Lowest energy at 1 flux quantum per cell in an oblique lattice with plane group p1

A spinless charge in the infinite plane has H = (−i∇ − A)² + V, with

V = −0.2 C₁ + 0.2 C₂ + 0.2 C₃
C₁ = sin x
C₂ = cos y
C₃ = cos(x − y)

The coordinates are the phases bᵢ·r of the cell's reciprocal basis, so ∇² = ∂x² + 0.5∂x∂y + 2∂y², with energies in units of ħ²b₁²/2m. Reciprocal vectors G = (h, j) have integer entries, and |G|² = h² + 0.5hj + 2j². Lengths are in units of 1/b₁. The field B = curl A is uniform, and B times the cell's area is 2π × 1. Bound the bottom E₀ of the spectrum.

Bounds are rounded outwards (lower ones down, upper ones up) unless marked ≈, and the factors exp(−X/2) and √(1 − exp(−X)) below are rounded up. Percentages come from the printed numbers.

The cell's area is 4π²/√1.9375, so B ≈ 0.2215343, and without V the Landau levels are (2n + 1)B. Term by term V ≥ −(0.2×1 + 0.2×1 + 0.2×1) = −0.6, and subdividing the cell proves V ≥ v = −0.52. Hence E₀ ≥ B + v ≥ −0.299. By the diamagnetic inequality, E₀ is also at least its value with no field, which plane waves put above −0.038. To mix the two, let K = (−i∇ − A)² ≥ B and write H = 0.6K + (0.4K + V). The bracket is at least the bottom of −0.4∇² + V, which plane waves put above −0.092. So E₀ ≥ 0.6B − 0.092 ≥ 0.040, better than either.

Let P project on the lowest Landau level. It turns a wave exp(iG·r) into exp(−X/2) times a unitary, with X = |G|²/2B. These are the waves of V and V²:

wave | G² | sum of coefficients' sizes ≤ | X | exp(−X/2) ≤
C₁ | 1 | 1 | 2.26 | 0.324
C₂ | 2 | 1 | 4.51 | 0.105
C₃ | 2.5 | 1 | 5.64 | 0.060
C₄ = cos x | 1 | 1 | 2.26 | 0.324
C₅ = sin y | 2 | 1 | 4.51 | 0.105
C₆ = sin(x − y) | 2.5 | 1 | 5.64 | 0.060
C₇ = sin(x + y) | 3.5 | 1 | 7.90 | 0.020
C₈ = cos 2x | 4 | 1 | 9.03 | 0.011
C₉ = sin(2x − y) | 5 | 1 | 11.3 | 0.004
C₁₀ = cos(x − 2y) | 8 | 1 | 18.1 | 0.001
C₁₁ = cos 2y | 8 | 1 | 18.1 | 0.001
C₁₂ = cos(2x − 2y) | 10 | 1 | 22.6 | 0.001

So ‖PVP‖ ≤ 0.2×0.324 + 0.2×0.105 + 0.2×0.06 = 0.0978. Each wave leaks out of the level with amplitude √(1 − exp(−X)), so the squared coupling to higher levels is at most (0.2×0.947 + 0.2×0.995 + 0.2×0.999)² ≤ 0.3460. It's also at most ‖PV²P‖, and
V² = 0.06 + 0.04 C₄ − 0.04 C₅ − 0.04 C₆ − 0.04 C₇ − 0.02 C₈ − 0.04 C₉ + 0.04 C₁₀ + 0.02 C₁₁ + 0.02 C₁₂
makes that at most 0.06 + 0.04×0.324 + 0.04×0.105 + 0.04×0.06 + 0.04×0.02 + 0.02×0.011 + 0.04×0.004 + 0.04×0.001 + 0.02×0.001 + 0.02×0.001 ≤ 0.0809. The two blocks of H are at least B − 0.0978 ≥ 0.1237 and 3B + v ≥ 0.1446. The 2×2 matrix with that diagonal and squared coupling 0.0809 gives E₀ ≥ −0.151, which is no improvement. From above, the level's Gaussian state damps each wave by exp(−X). Centred at (1/2, 7/6)π, where C₁ ≈ 1.00, C₂ ≈ −0.87 and C₃ ≈ −0.50, it gives E₀ ≤ 0.199.

The unitaries for (1, 0) and (0, 1) commute up to exp(±2πi × 1), so they reduce to plain phases exp(iθ₁) and exp(iθ₂). Now let P keep N levels. At each θ, Ritz's method gives an upper bound. Any E < (2N + 1)B + v is a lower one if no eigenvalue falls below it on subtracting [PV²P − (PVP)²]/[(2N + 1)B + v − E] (Schur). The best state's energy is stationary in θ, so a grid of half-spacing δ misses it by at most ½Σ|V(G)|(|h| + |j|)²δ² ≈ 0.600δ², an allowance that the lower bounds include.

N | (2N + 1)B + v | E₀ ≥ | E₀ ≤ | width/(B − E₀) | allowance for θ | time
1 | 0.14 | −0.110 | 0.133 | 215% | 0.0020 | 0.5 s
2 | 0.59 | 0.042 | 0.132 | 80% | 0.0020 | 0.5 s
4 | 1.47 | 0.095 | 0.125 | 27% | 0.00023 | 0.5 s
8 | 3.25 | 0.1080 | 0.1103 | 2.0% | 2.5×10⁻⁵ | 0.6 s
32 | 13.88 | 0.108561 | 0.108587 | 0.023% | 2.5×10⁻⁵ | 1.3 s

So 0.108561 ≤ E₀ ≤ 0.108587, and the lattice lowers the energy by between 0.112947 and 0.112974. The lowest level's upper bound alone finds 78% of the proved 0.112947. At other fields:

flux quanta | B | E₀ | B − E₀
0 | 0 | [−0.038, −0.037] | [0.037, 0.038]
1 | 0.2215343 | [0.108561, 0.108587] | [0.112947, 0.112974]
2 | 0.4431 | [0.287, 0.289] | [0.154, 0.157]